# Aronszajn's intermediate Hamiltonians, which keep a few squares of a positive perturbation: 5 electrons in 4 orbitals of the chloromethyl radical with the three bonds at C each 8° out of plane

The chloromethyl radical (CH₂Cl, SMILES [CH2]Cl), with the three bonds at C each 8° out of plane. Bond lengths in Å: C–Cl 1.68. We keep 5 electrons in 4 localized ROHF/6-31G orbitals of the doublet, and freeze the other 20. Filled in the mean field: 1 = s(Cl), 2 = σ(C–Cl). Half filled: 3 = p(C). Empty: 4 = σ*(C–Cl). The exchange integrals (pq|pq) listed below are rounded up, to keep the repulsion positive.

H = Σ h_pq E_pq + ½ Σ (pq|rs) (E_pq E_rs − δ_qr E_ps), where E_pq = a†_p↑ a_q↑ + a†_p↓ a_q↓. It is defined by these rounded integrals, in units of 10 millihartree, with h_pq = h_qp and (pq|rs) = (qp|rs) = (rs|pq). Any others are zero.
h11 = −260, h22 = −271, h33 = −177, h44 = −181, h12 = −29, h13 = 1, h14 = 12, h24 = 8, h34 = −4
(11|11) = 62, (11|22) = 41, (11|33) = 26, (11|44) = 40, (22|22) = 63, (22|33) = 43, (22|44) = 55, (33|33) = 55, (33|44) = 45, (44|44) = 54
(12|12) = 3, (13|13) = 2, (14|14) = 5, (23|23) = 3, (24|24) = 14, (34|34) = 3
(11|12) = −1, (11|13) = 1, (11|14) = 4, (11|23) = −1, (11|24) = −11, (11|34) = 1, (22|12) = 4, (22|13) = −1, (22|14) = −7, (22|24) = 1, (22|34) = 1, (33|12) = 1, (33|13) = −1, (33|14) = −5, (33|23) = 2, (33|24) = 11, (44|12) = 2, (44|14) = −5, (44|24) = 5
(12|14) = −3, (12|24) = −2, (13|34) = −1, (14|24) = −2, (23|24) = 1, (23|34) = 2, (24|34) = −1

Proved bounds are rounded outwards, and the gaps between them come from the printed numbers. Means, estimates and other approximate numbers below are rounded one at a time, so a list of them can miss its exact total in the last digit, and one that shows as zero may just be small.

Let E be the lowest energy of 5 electrons in a doublet. The plan is to write H = B + V, where B's spectrum is known and V is positive, and then to keep just enough of V. We use the whole space to decide what to keep. But the proof needs V's action on only a few states, so it also works when there are infinitely many, provided that B has only finitely many levels, and no continuum, below E. Write n1 = E_11, T12 = E_12 + E_21 and so on.

## A trial state

H is small enough to diagonalize numerically, so we use the ground state and its energy to choose a short trial state, allowing up to nine configurations and 30 determinants in all. For an upper bound, mix these configurations, where |22↑0⟩ means a†_1↑ a†_1↓ a†_2↑ a†_2↓ a†_3↑ acting on the vacuum, and so on:
φ1 = |22↑0⟩
φ2 = |20↑2⟩
φ3 = |↑↓↑2⟩ − |↓↑↑2⟩
φ4 = |02↑2⟩
φ5 = |2↑↑↓⟩ − 2|2↑↓↑⟩ + |2↓↑↑⟩
φ6 = |↑2↑↓⟩ − 2|↑2↓↑⟩ + |↓2↑↑⟩
φ7 = |220↑⟩
φ8 = |↑220⟩
φ9 = |2↑02⟩
The determinant |22↑0⟩ has the energy −2·260 − 2·271 − 177 + 62 + 63 + 4·41 + 2·26 + 2·43 − 2·3 − 2 − 3 = −823. By the Slater–Condon rules, the lower triangle of ⟨φi|H + 823|φj⟩ is
φ1: 0
φ2: 14, 167
φ3: 4, −46, 351
φ4: 5, 3, −36, 221
φ5: −6, 6, 3, 0, 432
φ6: 3, 0, −6, −3, 138, 555
φ7: −1, −1, 0, 0, 6, 0, 34
φ8: 1, 0, −1, 0, 0, −6, 1, 80
φ9: 1, −1, −1, 0, −3, 0, 5, 0, 111
Take ψ = 200 φ1 − 18 φ2 − 5 φ3 − 5 φ4 + 4 φ5 − 2 φ6 + 5 φ7 − 3 φ8 − 2 φ9. Then ⟨ψ|H + 823|ψ⟩ = −68014 and ⟨ψ|ψ⟩ = 40557, so E ≤ −823 − 68014/40557 ≤ −824.67.

## Choosing the solvable part

Taking V to be the whole repulsion would leave a lowest energy of about −1248, which is far too low. So put only the repulsion of the density's fluctuation into V. That is ½ Σ (pq|rs) δE_pq δE_rs, with each δE measured from its mean in φ1, and an exact Cholesky factorization shows that it is a sum of squares. What it leaves of H is
−579.5 − 64 n1 − 61.5 n2 − 15.5 n3 + 16 n4 − 22.5 T12 + 3 T14 − 0.5 T23 − 3.5 T24 − 0.5 T34
Squaring a_p ± a_q and its adjoint bounds each ±T_pq by n_p + n_q, by 4 − n_p − n_q, and so by 2. Use the first if φ1 has fewer than two electrons in p and q, the second if it has more, and otherwise 2. Putting those squares into V too leaves
B = −684.5 − 41.5 n1 − 38.5 n2 − 15.5 n3 + 15.5 n4

From here on, measure energies from −823, so that the upper bound from ψ is −1.67. With the occupations written in a row, the lowest of B's 20 doublet levels are
−37 for 2210, −14 for 2120, −11 for 1220, −6 for 2201, 17 for 2111 (two states), 20 for 1211 (two states), 40 for 2021
Each square that we keep will have rank one, so adding it to B can lift only one level past a given energy. So a tight bound needs a square for each level of B below E. If no level lies between E and the energy of ψ, that is four squares.

## Keeping one square

Since V = H − B is positive, the Cauchy–Schwarz inequality gives V ≥ V|ψ⟩⟨ψ|V/⟨ψ|V|ψ⟩. More generally, for several states u,
V ≥ Σ V|u_j⟩ (S⁻¹)_jk ⟨u_k|V, with S_jk = ⟨u_j|V|u_k⟩,
because the difference is (1 − R)† V (1 − R), for R = Σ |u_j⟩ (S⁻¹)_jk ⟨u_k|V. Call B plus the right-hand side H′. It acts on each u just as H does, so it is best to start with a good trial state.
For the normalized ψ, V has a mean of about 34.1, and Vψ has a length of about 35.9, with 95% of its weight on 2210 and 3.3% on 2012, leaving out any smaller parts.

The lowest levels of H′ are now about −14.02, −11.01 and −6.00. In its lowest state, the part of V that has been left out has a mean of about 71.01.

## The second square

Let w be the lowest state of H′, normalized, and V′ the part of V that is left out. Adding a state χ to the u raises the energy of w by ⟨χ|V′|w⟩²/⟨χ|V′|χ⟩, but the lowest level can't rise past the present second one. For each new square, we evaluate that formula for every configuration of up to six determinants that the u don't already span. The leading candidates are those in the top three, either by that formula or by their weight in w. Here are the leading candidates out of 20 configurations, with computed values.

|22↑0⟩: weight 0.003 in w, raises its energy by 0.54, new lowest level −13.83
|2↑20⟩: weight 0.997 in w, raises its energy by 71.00, new lowest level −11.32
|202↑⟩: weight 0.000 in w, raises its energy by 0.77, new lowest level −13.78
|↑220⟩: weight 0.000 in w, raises its energy by 6.49, new lowest level −13.83

Take χ1 = |2↑20⟩. For the normalized χ1, V has a mean of about 71.0, and Vχ1 has a length of about 75.9, with 87% of its weight on 2120 and 10% on 1220, leaving out any smaller parts.

The lowest levels of H′ are now about −11.32, −6.01 and −1.74. In its lowest state, the part of V that has been left out has a mean of about 73.75.

## The third square

|22↑0⟩: weight 0.000 in w, raises its energy by 1.11, new lowest level −10.84
|220↑⟩: weight 0.000 in w, raises its energy by 0.05, new lowest level −11.31
|↑220⟩: weight 0.890 in w, raises its energy by 73.75, new lowest level −6.02
|↑↓2↑⟩ − |↓↑2↑⟩: weight 0.000 in w, raises its energy by 1.97, new lowest level −10.76
2|↑↑2↓⟩ − |↑↓2↑⟩ − |↓↑2↑⟩: weight 0.000 in w, raises its energy by 3.30, new lowest level −10.39

Take χ2 = |↑220⟩. For the normalized χ2, V has a mean of about 91.0, and Vχ2 has a length of about 99.7, with 83% of its weight on 1220, 7.8% on 1121, 5.8% on 2120 and 2.0% on 1022, leaving out any smaller parts.

The lowest levels of H′ are now about −6.02, −1.74 and 16.89. In its lowest state, the part of V that has been left out has a mean of about 39.84.

## The fourth square

|22↑0⟩: weight 0.001 in w, raises its energy by 1.55, new lowest level −5.30
|220↑⟩: weight 0.997 in w, raises its energy by 39.84, new lowest level −1.74
|2↑02⟩: weight 0.000 in w, raises its energy by 0.41, new lowest level −5.84
|20↑2⟩: weight 0.000 in w, raises its energy by 0.01, new lowest level −6.01

Take χ3 = |220↑⟩. For the normalized χ3, V has a mean of about 40.0, and Vχ3 has a length of about 40.6, with 97% of its weight on 2201 and 1.5% on 2102, leaving out any smaller parts.

The lowest levels of H′ are now about −1.74, 16.75 and 17.02. In its lowest state, the part of V that has been left out has a mean of about 0.18.
The lowest level is now within about 12% of the upper bound, which is our rule for stopping.

## Proving the bound

Completing squares in two different orders shows that the number of levels of H′ below L is the number of levels of B below L, less the number of negative eigenvalues of the Weinstein–Aronszajn matrix
W_jk = S_jk + ⟨u_j|V (B − L)⁻¹ V|u_k⟩.
Take L = −1.75, which has four levels of B below it. With the states as written, and not normalized, the lower triangle of W is about
ψ: −1925
χ1: 755, −401
χ2: 429, −349, −830
χ3: −96.1, 26.6, −14.5, −336
Gaussian elimination in exact arithmetic, on the unrounded matrix, gives pivots of about −1925, −104, −420 and −329, of which four are negative. So H′ has no level below L, and E ≥ −823 − 1.75 = −824.75.

## Result

So −824.75 ≤ E ≤ −824.67 is proved for this Hamiltonian. The window is 0.08 wide (about 0.80 millihartree), against the 1.67 by which the upper bound lies below the mean-field determinant. Diagonalizing in floating point gives E ≈ −824.70, which isn't part of the proof.

# The same method for 5 electrons in 4 orbitals of the chloromethyl radical with the three bonds at C each 16° out of plane

The chloromethyl radical (CH₂Cl, SMILES [CH2]Cl), with the three bonds at C each 16° out of plane. Bond lengths in Å: C–Cl 1.68. We keep 5 electrons in 4 localized ROHF/6-31G orbitals of the doublet, and freeze the other 20. Filled in the mean field: 1 = s(Cl), 2 = σ(C–Cl). Half filled: 3 = sp(C). Empty: 4 = σ*(C–Cl). The exchange integrals (pq|pq) listed below are rounded up, to keep the repulsion positive.

H = Σ h_pq E_pq + ½ Σ (pq|rs) (E_pq E_rs − δ_qr E_ps), where E_pq = a†_p↑ a_q↑ + a†_p↓ a_q↓. It is defined by these rounded integrals, in units of 10 millihartree, with h_pq = h_qp and (pq|rs) = (qp|rs) = (rs|pq). Any others are zero.
h11 = −260, h22 = −270, h33 = −178, h44 = −180, h12 = −29, h13 = 2, h14 = 12, h24 = 8, h34 = −7
(11|11) = 62, (11|22) = 41, (11|33) = 26, (11|44) = 40, (22|22) = 63, (22|33) = 43, (22|44) = 55, (33|33) = 57, (33|44) = 45, (44|44) = 54
(12|12) = 3, (13|13) = 2, (14|14) = 5, (23|23) = 3, (24|24) = 14, (34|34) = 4
(11|12) = −1, (11|13) = 1, (11|14) = 4, (11|23) = −2, (11|24) = −11, (11|34) = 3, (22|12) = 4, (22|13) = −1, (22|14) = −7, (22|24) = 1, (22|34) = 2, (33|12) = 1, (33|13) = −2, (33|14) = −4, (33|23) = 3, (33|24) = 11, (44|12) = 2, (44|13) = −1, (44|14) = −5, (44|24) = 5, (44|34) = 1
(12|13) = −1, (12|14) = −3, (12|24) = −2, (13|14) = 1, (13|23) = −1, (13|24) = −1, (14|24) = −1, (23|24) = 2, (23|34) = 2, (24|34) = −1

Let E be the lowest energy of 5 electrons in a doublet.

## A trial state

H is small enough to diagonalize numerically, so we use the ground state and its energy to choose a short trial state, allowing up to nine configurations and 30 determinants in all. For an upper bound, mix these configurations, where |22↑0⟩ means a†_1↑ a†_1↓ a†_2↑ a†_2↓ a†_3↑ acting on the vacuum, and so on:
φ1 = |22↑0⟩
φ2 = |20↑2⟩
φ3 = |↑↓↑2⟩ − |↓↑↑2⟩
φ4 = |02↑2⟩
φ5 = |2↑↑↓⟩ − 2|2↑↓↑⟩ + |2↓↑↑⟩
φ6 = |202↑⟩
φ7 = |↑↑2↓⟩ − 2|↑↓2↑⟩ + |↓↑2↑⟩
φ8 = |↑2↓↑⟩ − |↓2↑↑⟩
φ9 = |2↑02⟩
The determinant |22↑0⟩ has the energy −2·260 − 2·270 − 178 + 62 + 63 + 4·41 + 2·26 + 2·43 − 2·3 − 2 − 3 = −822. By the Slater–Condon rules, the lower triangle of ⟨φi|H + 822|φj⟩ is
φ1: 0
φ2: 14, 166
φ3: 2, −47, 351
φ4: 5, 3, −37, 222
φ5: −6, 6, 0, 0, 435
φ6: −2, 1, 0, 0, −3, 146
φ7: 3, 3, −9, 0, 3, 75, 1029
φ8: 0, −2, 22, 9, −63, 0, 12, 187
φ9: 1, −2, 0, 1, 3, −2, 0, 2, 113
Take ψ = 200 φ1 − 18 φ2 − 4 φ3 − 5 φ4 + 3 φ5 + 3 φ6 − φ7 + 2 φ8 − 2 φ9. Then ⟨ψ|H + 822|ψ⟩ = −63486 and ⟨ψ|ψ⟩ = 40462, so E ≤ −822 − 63486/40462 ≤ −823.56.

## Choosing the solvable part

Taking V to be the whole repulsion would leave a lowest energy of about −1249, which is far too low. So put only the repulsion of the density's fluctuation into V. That is ½ Σ (pq|rs) δE_pq δE_rs, with each δE measured from its mean in φ1, and an exact Cholesky factorization shows that it is a sum of squares. What it leaves of H is
−580.5 − 64 n1 − 60.5 n2 − 16 n3 + 16.5 n4 − 22.5 T12 + 0.5 T13 + 3.5 T14 − 1.5 T23 − 3.5 T24 + T34
Squaring a_p ± a_q and its adjoint bounds each ±T_pq by n_p + n_q, by 4 − n_p − n_q, and so by 2. Use the first if φ1 has fewer than two electrons in p and q, the second if it has more, and otherwise 2. Putting those squares into V too leaves
B = −692.5 − 41 n1 − 36.5 n2 − 15 n3 + 15.5 n4

From here on, measure energies from −822, so that the upper bound from ψ is −1.56. With the occupations written in a row, the lowest of B's 20 doublet levels are
−40.5 for 2210, −19 for 2120, −14.5 for 1220, −10 for 2201, 11.5 for 2111 (two states), 16 for 1211 (two states), 33 for 2021
Each square that we keep will have rank one, so adding it to B can lift only one level past a given energy. So a tight bound needs a square for each level of B below E. If no level lies between E and the energy of ψ, that is four squares.

## Keeping one square

For the normalized ψ, V has a mean of about 37.8, and Vψ has a length of about 39.3, with 97% of its weight on 2210 and 2.1% on 2012, leaving out any smaller parts.

The lowest levels of H′ are now about −19.00, −14.53 and −10.01. In its lowest state, the part of V that has been left out has a mean of about 75.97.

## The second square

Here are the leading candidates out of 20 configurations, with computed values.

|22↑0⟩: weight 0.000 in w, raises its energy by 0.02, new lowest level −18.99
|2↑20⟩: weight 1.000 in w, raises its energy by 75.97, new lowest level −14.93
|202↑⟩: weight 0.000 in w, raises its energy by 0.72, new lowest level −18.79
|↑220⟩: weight 0.000 in w, raises its energy by 5.51, new lowest level −18.77

Take χ1 = |2↑20⟩. For the normalized χ1, V has a mean of about 76.0, and Vχ1 has a length of about 80.4, with 89% of its weight on 2120 and 8.2% on 1220, leaving out any smaller parts.

The lowest levels of H′ are now about −14.93, −10.02 and −1.61. In its lowest state, the part of V that has been left out has a mean of about 79.99.

## The third square

|22↑0⟩: weight 0.003 in w, raises its energy by 0.02, new lowest level −14.92
|220↑⟩: weight 0.000 in w, raises its energy by 0.00, new lowest level −14.93
|↑220⟩: weight 0.904 in w, raises its energy by 79.98, new lowest level −10.02
|↑↓2↑⟩ − |↓↑2↑⟩: weight 0.000 in w, raises its energy by 1.89, new lowest level −14.42
2|↑↑2↓⟩ − |↑↓2↑⟩ − |↓↑2↑⟩: weight 0.000 in w, raises its energy by 3.29, new lowest level −14.05

Take χ2 = |↑220⟩. For the normalized χ2, V has a mean of about 95.5, and Vχ2 has a length of about 103.6, with 85% of its weight on 1220, 7.2% on 1121, 4.9% on 2120 and 1.8% on 1022, leaving out any smaller parts.

The lowest levels of H′ are now about −10.02, −1.67 and 11.45. In its lowest state, the part of V that has been left out has a mean of about 45.80.

## The fourth square

|22↑0⟩: weight 0.002 in w, raises its energy by 0.17, new lowest level −9.95
|220↑⟩: weight 0.997 in w, raises its energy by 45.80, new lowest level −1.69
|2↑↓↑⟩ − |2↓↑↑⟩: weight 0.000 in w, raises its energy by 0.18, new lowest level −9.98
|2↑02⟩: weight 0.000 in w, raises its energy by 0.36, new lowest level −9.87
|20↑2⟩: weight 0.000 in w, raises its energy by 0.05, new lowest level −10.00

Take χ3 = |220↑⟩. For the normalized χ3, V has a mean of about 46.0, and Vχ3 has a length of about 46.7, with 97% of its weight on 2201, leaving out any smaller parts.

The lowest levels of H′ are now about −1.69, 11.25 and 11.48. In its lowest state, the part of V that has been left out has a mean of about 0.56.
The lowest level is now within about 12% of the upper bound, which is our rule for stopping.

## Proving the bound

Take L = −1.69, which has four levels of B below it. With the states as written, and not normalized, the lower triangle of W is about
ψ: −3377.2
χ1: −178.80, −295.30
χ2: −1138.3, −248.58, −622.26
χ3: −446.55, 18.309, 1.9962, −206.70
Gaussian elimination in exact arithmetic, on the unrounded matrix, gives pivots of about −3377, −286, −115 and −5.4, of which four are negative. So H′ has no level below L, and E ≥ −822 − 1.69 = −823.69.

## Result

So −823.69 ≤ E ≤ −823.56 is proved for this Hamiltonian. The window is 0.13 wide (about 1.3 millihartree), against the 1.56 by which the upper bound lies below the mean-field determinant. Diagonalizing in floating point gives E ≈ −823.60, which isn't part of the proof.

# The same method for 5 electrons in 4 orbitals of the chloromethyl radical with the three bonds at C each 32° out of plane

The chloromethyl radical (CH₂Cl, SMILES [CH2]Cl), with the three bonds at C each 32° out of plane. Bond lengths in Å: C–Cl 1.68. We keep 5 electrons in 4 localized ROHF/6-31G orbitals of the doublet, and freeze the other 20. Filled in the mean field: 1 = s(Cl), 2 = σ(C–Cl). Half filled: 3 = sp(C). Empty: 4 = σ*(C–Cl). The exchange integrals (pq|pq) listed below are rounded up, to keep the repulsion positive.

H = Σ h_pq E_pq + ½ Σ (pq|rs) (E_pq E_rs − δ_qr E_ps), where E_pq = a†_p↑ a_q↑ + a†_p↓ a_q↓. It is defined by these rounded integrals, in units of 10 millihartree, with h_pq = h_qp and (pq|rs) = (qp|rs) = (rs|pq). Any others are zero.
h11 = −260, h22 = −267, h33 = −182, h44 = −178, h12 = −28, h13 = 2, h14 = 12, h23 = 1, h24 = 8, h34 = −10
(11|11) = 61, (11|22) = 42, (11|33) = 26, (11|44) = 39, (22|22) = 62, (22|33) = 42, (22|44) = 54, (33|33) = 59, (33|44) = 45, (44|44) = 53
(12|12) = 4, (13|13) = 2, (14|14) = 5, (23|23) = 3, (24|24) = 14, (34|34) = 4
(11|12) = −1, (11|13) = 2, (11|14) = 3, (11|23) = −3, (11|24) = −11, (11|34) = 3, (22|12) = 5, (22|13) = −1, (22|14) = −7, (22|24) = 1, (22|34) = 3, (33|12) = 1, (33|13) = −2, (33|14) = −4, (33|23) = 4, (33|24) = 11, (33|34) = −1, (44|12) = 2, (44|13) = −1, (44|14) = −5, (44|24) = 5, (44|34) = 1
(12|13) = −1, (12|14) = −3, (12|23) = −1, (12|24) = −2, (13|14) = 1, (13|23) = −1, (13|24) = −1, (14|24) = −1, (23|24) = 3, (23|34) = 1, (24|34) = −2

Let E be the lowest energy of 5 electrons in a doublet.

## A trial state

H is small enough to diagonalize numerically, so we use the ground state and its energy to choose a short trial state, allowing up to nine configurations and 30 determinants in all. For an upper bound, mix these configurations, where |22↑0⟩ means a†_1↑ a†_1↓ a†_2↑ a†_2↓ a†_3↑ acting on the vacuum, and so on:
φ1 = |22↑0⟩
φ2 = |20↑2⟩
φ3 = |↑↓↑2⟩ − |↓↑↑2⟩
φ4 = |02↑2⟩
φ5 = |202↑⟩
φ6 = |220↑⟩
φ7 = |2↑02⟩
φ8 = |↑↑2↓⟩ − 2|↑↓2↑⟩ + |↓↑2↑⟩
φ9 = |↑220⟩
The determinant |22↑0⟩ has the energy −2·260 − 2·267 − 182 + 61 + 62 + 4·42 + 2·26 + 2·42 − 2·4 − 2 − 3 = −822. By the Slater–Condon rules, the lower triangle of ⟨φi|H + 822|φj⟩ is
φ1: 0
φ2: 14, 160
φ3: 2, −45, 349
φ4: 5, 4, −33, 220
φ5: −3, 5, 0, 0, 139
φ6: −2, −3, −1, −1, 3, 40
φ7: 2, −2, −3, 1, −1, 5, 113
φ8: 3, 3, −21, 0, 72, −3, 0, 1008
φ9: −1, 0, −2, 0, 2, 0, 0, 66, 77
Take ψ = 200 φ1 − 18 φ2 − 4 φ3 − 5 φ4 + 5 φ5 + 8 φ6 − 4 φ7 − φ8 + 3 φ9. Then ⟨ψ|H + 822|ψ⟩ = −67908 and ⟨ψ|ψ⟩ = 40501, so E ≤ −822 − 67908/40501 ≤ −823.67.

## Choosing the solvable part

Taking V to be the whole repulsion would leave a lowest energy of about −1247, which is far too low. So put only the repulsion of the density's fluctuation into V. That is ½ Σ (pq|rs) δE_pq δE_rs, with each δE measured from its mean in φ1, and an exact Cholesky factorization shows that it is a sum of squares. What it leaves of H is
−579.5 − 64 n1 − 58.5 n2 − 21 n3 + 15 n4 − 20 T12 + 2.5 T13 + 2 T14 − 1.5 T23 − 3 T24 − T34
Squaring a_p ± a_q and its adjoint bounds each ±T_pq by n_p + n_q, by 4 − n_p − n_q, and so by 2. Use the first if φ1 has fewer than two electrons in p and q, the second if it has more, and otherwise 2. Putting those squares into V too leaves
B = −685.5 − 41.5 n1 − 37 n2 − 18 n3 + 14 n4

From here on, measure energies from −822, so that the upper bound from ψ is −1.67. With the occupations written in a row, the lowest of B's 20 doublet levels are
−38.5 for 2210, −19.5 for 2120, −15 for 1220, −6.5 for 2201, 12.5 for 2111 (two states), 17 for 1211 (two states), 31.5 for 2021
Each square that we keep will have rank one, so adding it to B can lift only one level past a given energy. So a tight bound needs a square for each level of B below E. If no level lies between E and the energy of ψ, that is four squares.

## Keeping one square

For the normalized ψ, V has a mean of about 35.7, and Vψ has a length of about 37.3, with 96% of its weight on 2210 and 2.7% on 2012, leaving out any smaller parts.

The lowest levels of H′ are now about −19.50, −15.00 and −6.50. In its lowest state, the part of V that has been left out has a mean of about 71.50.

## The second square

Here are the leading candidates out of 20 configurations, with computed values.

|22↑0⟩: weight 0.000 in w, raises its energy by 0.06, new lowest level −19.48
|2↑20⟩: weight 1.000 in w, raises its energy by 71.50, new lowest level −15.38
|202↑⟩: weight 0.000 in w, raises its energy by 0.93, new lowest level −19.22
|20↑2⟩: weight 0.000 in w, raises its energy by 0.04, new lowest level −19.49
|↑220⟩: weight 0.000 in w, raises its energy by 4.81, new lowest level −19.29

Take χ1 = |2↑20⟩. For the normalized χ1, V has a mean of about 71.5, and Vχ1 has a length of about 76.0, with 89% of its weight on 2120, 7.6% on 1220 and 1.7% on 2021, leaving out any smaller parts.

The lowest levels of H′ are now about −15.38, −6.51 and −1.85. In its lowest state, the part of V that has been left out has a mean of about 78.17.

## The third square

|22↑0⟩: weight 0.000 in w, raises its energy by 1.11, new lowest level −14.97
|2↑↓↑⟩ − |2↓↑↑⟩: weight 0.000 in w, raises its energy by 0.08, new lowest level −15.36
|↑220⟩: weight 0.911 in w, raises its energy by 78.17, new lowest level −6.51
|↑↓2↑⟩ − |↓↑2↑⟩: weight 0.000 in w, raises its energy by 2.18, new lowest level −14.79
2|↑↑2↓⟩ − |↑↓2↑⟩ − |↓↑2↑⟩: weight 0.000 in w, raises its energy by 3.70, new lowest level −14.39

Take χ2 = |↑220⟩. For the normalized χ2, V has a mean of about 92.0, and Vχ2 has a length of about 100.6, with 84% of its weight on 1220, 8.4% on 1121, 4.4% on 2120 and 1.9% on 1022, leaving out any smaller parts.

The lowest levels of H′ are now about −6.51, −1.86 and 11.56. In its lowest state, the part of V that has been left out has a mean of about 46.53.

## The fourth square

|22↑0⟩: weight 0.001 in w, raises its energy by 5.06, new lowest level −4.32
|220↑⟩: weight 0.998 in w, raises its energy by 46.53, new lowest level −1.86
|2↑02⟩: weight 0.000 in w, raises its energy by 0.37, new lowest level −6.36
|20↑2⟩: weight 0.000 in w, raises its energy by 0.10, new lowest level −6.47

Take χ3 = |220↑⟩. For the normalized χ3, V has a mean of about 46.5, and Vχ3 has a length of about 47.5, with 96% of its weight on 2201, leaving out any smaller parts.

The lowest levels of H′ are now about −1.86, 11.33 and 12.49. In its lowest state, the part of V that has been left out has a mean of about 0.68.
The lowest level is now within about 12% of the upper bound, which is our rule for stopping.

## Proving the bound

Take L = −1.86, which has four levels of B below it. With the states as written, and not normalized, the lower triangle of W is about
ψ: −280
χ1: −75.6, −244
χ2: 111, −210, −547
χ3: −34.1, 11.8, 1.15, −416
Gaussian elimination in exact arithmetic, on the unrounded matrix, gives pivots of about −280, −224, −247 and −405, of which four are negative. So H′ has no level below L, and E ≥ −822 − 1.86 = −823.86.

## Result

So −823.86 ≤ E ≤ −823.67 is proved for this Hamiltonian. The window is 0.19 wide (about 1.9 millihartree), against the 1.67 by which the upper bound lies below the mean-field determinant. Diagonalizing in floating point gives E ≈ −823.72, which isn't part of the proof.